Bounds from concavity in the mass-imbalanced Hubbard model on the distorted diamond chain at n = 1

Spin-½ electrons move on an infinite one-dimensional lattice with sites A, B and C in each cell. Each cell's bonds, with the far end's cell offset in brackets, are of two types:
  α (strong sides): A–B, C–A(1), with t↑ = 1, t↓ = 0.8
  β (weak sides): A–C, B–A(1), with t↑ = 0.3, t↓ = 0.24
Coordination numbers are 4 for A, and 2 for B and C.

  H = Σ_bonds [−t↑ T↑_ij − t↓ T↓_ij] + Σ_sites (U/2) q_i²,

with T↑_ij = c†_i↑ c_j↑ + h.c., T↓_ij = c†_i↓ c_j↓ + h.c. and q_i = n_i − 1. Here U = 4. There is n = 1 electron per site, with any magnetization, and e is the ground-state energy per site. What do energy bounds at other values of U prove about w = ⟨∂H/∂U⟩ per site, in any ground state at U = 4?

Bounds on e and w are rounded outwards (lower ones down, upper ones up), and a tiny safety margin can shift even round values. Gaps come from the printed numbers.

Here w = (1/6)⟨q_i² on A⟩ + (1/3)⟨q_i² on B and C⟩, averaged over equivalent terms. The ground state at U = 4 is a trial state at any other U, so e(U) ≤ e(4) + (U − 4)w. A lower bound at a larger U therefore limits w from below, and one at a smaller U from above.

Lower bounds come from Anderson's argument. In a symmetry-averaged state equivalent terms have equal means, so one cell of H − μ Σ q_i has the same mean as any cluster operator h with the same total coefficient for each type of term. That mean is at least the lowest level of h over all particle numbers. The equivalent sites are B ~ C. The coefficients are optimized on the sites A0 B0 C0 A1, and then on A0 B0 C0 A1 B1 C1 A2, there with T_ij and S_i·S_j allowed on further pairs (T_ij = Σ_σ (c†_iσ c_jσ + h.c.) and S_i the spin at i), in 4 s a point. Sites are named by position, so B1 is site B of cell 1. Upper bounds are from matrix-product states of bond dimension up to 56. The gap between the two is given relative to the energy that the upper bound gains over uncorrelated sites, filled at random so as to minimize just the on-site terms. These have energy 0.

At U = 4, with sites numbered from 1 as listed, the coefficients on four sites, at μ = 0, round to
  h = −1.6(T↓_12 + T↓_34)/2 − 0.48(T↓_13 + T↓_24)/2 − 2(T↑_12 + T↑_34)/2 − 0.6(T↑_13 + T↑_24)/2 + 2(q_1² + q_4²)/2 + 4(q_2² + q_3²)/2.
With 0, 1, 2, … electrons the lowest levels are about 6.00, 3.11, 0.75, −0.67, −1.700, −0.67, 0.75, 3.11, 6.00. The proved minimum gives e ≥ −1.7001/3 = −0.5667.

At U = 8, the coefficients on four sites, at μ = 0, round to
  h = −1.6(T↓_12 + T↓_34)/2 − 0.48(T↓_13 + T↓_24)/2 − 2(T↑_12 + T↑_34)/2 − 0.6(T↑_13 + T↑_24)/2 + 4(q_1² + q_4²)/2 + 8(q_2² + q_3²)/2.
The levels are about 12.00, 7.36, 3.14, 0.92, −1.014, 0.92, 3.14, 7.36, 12.00. The proved minimum gives e ≥ −1.0138/3 ≥ −0.3380.

The table's other lower bounds, including all those on 7 sites, come from separate certificates that are not shown. Unless stated otherwise, what follows uses the better lower bound in each row.
U | lower bound, 4 sites | lower bound, 7 sites | upper bound | gap
0 | −1.2001 | −0.8859 | – | –
1 | −0.9764 | −0.6913 | – | –
2 | −0.8021 | −0.5445 | −0.5373 | 1.3%
3 | −0.6687 | −0.4369 | – | –
4 | −0.5667 | −0.3591 | −0.3559 | 0.90%
6 | −0.4266 | −0.2596 | – | –
8 | −0.3380 | −0.2012 | −0.2004 | 0.40%
12 | −0.2358 | −0.1376 | – | –
16 | −0.1800 | −0.1042 | – | –

The chords from U = 4 are:
  to 0: w ≤ (−0.3559 + 0.8859)/4 ≤ 0.133
  to 1: w ≤ (−0.3559 + 0.6913)/3 ≤ 0.112
  to 2: w ≤ (−0.3559 + 0.5445)/2 ≤ 0.095
  to 3: w ≤ (−0.3559 + 0.4369) ≤ 0.081
  to 6: w ≥ (−0.2596 + 0.3559)/2 ≥ 0.048
  to 8: w ≥ (−0.2012 + 0.3559)/4 ≥ 0.038
  to 12: w ≥ (−0.1376 + 0.3559)/8 ≥ 0.027
  to 16: w ≥ (−0.1042 + 0.3559)/12 ≥ 0.020
So 0.048 ≤ w ≤ 0.081, from U = 6 and 3. The trial state has 0.065 (uncertified). With four sites the range is 0.015 to 0.207.

At U = 2 the best chords go to 3 and 1: w ≥ (−0.4369 + 0.5373) ≥ 0.100 and w ≤ (−0.5373 + 0.6913) ≤ 0.154, against 0.123 in the trial state.
At U = 8 the best chords go to 12 and 6: w ≥ (−0.1376 + 0.2004)/4 ≥ 0.015 and w ≤ (−0.2004 + 0.2596)/2 ≤ 0.030, against 0.023 in the trial state.
Thus w falls by at least 0.07 from U = 2 to 8. Concavity also fills in the table: e(5) is at least the average of −0.3591 and −0.2596, so at least −0.3094, and at most −0.3559 + 1 × (0.081) ≤ −0.2749.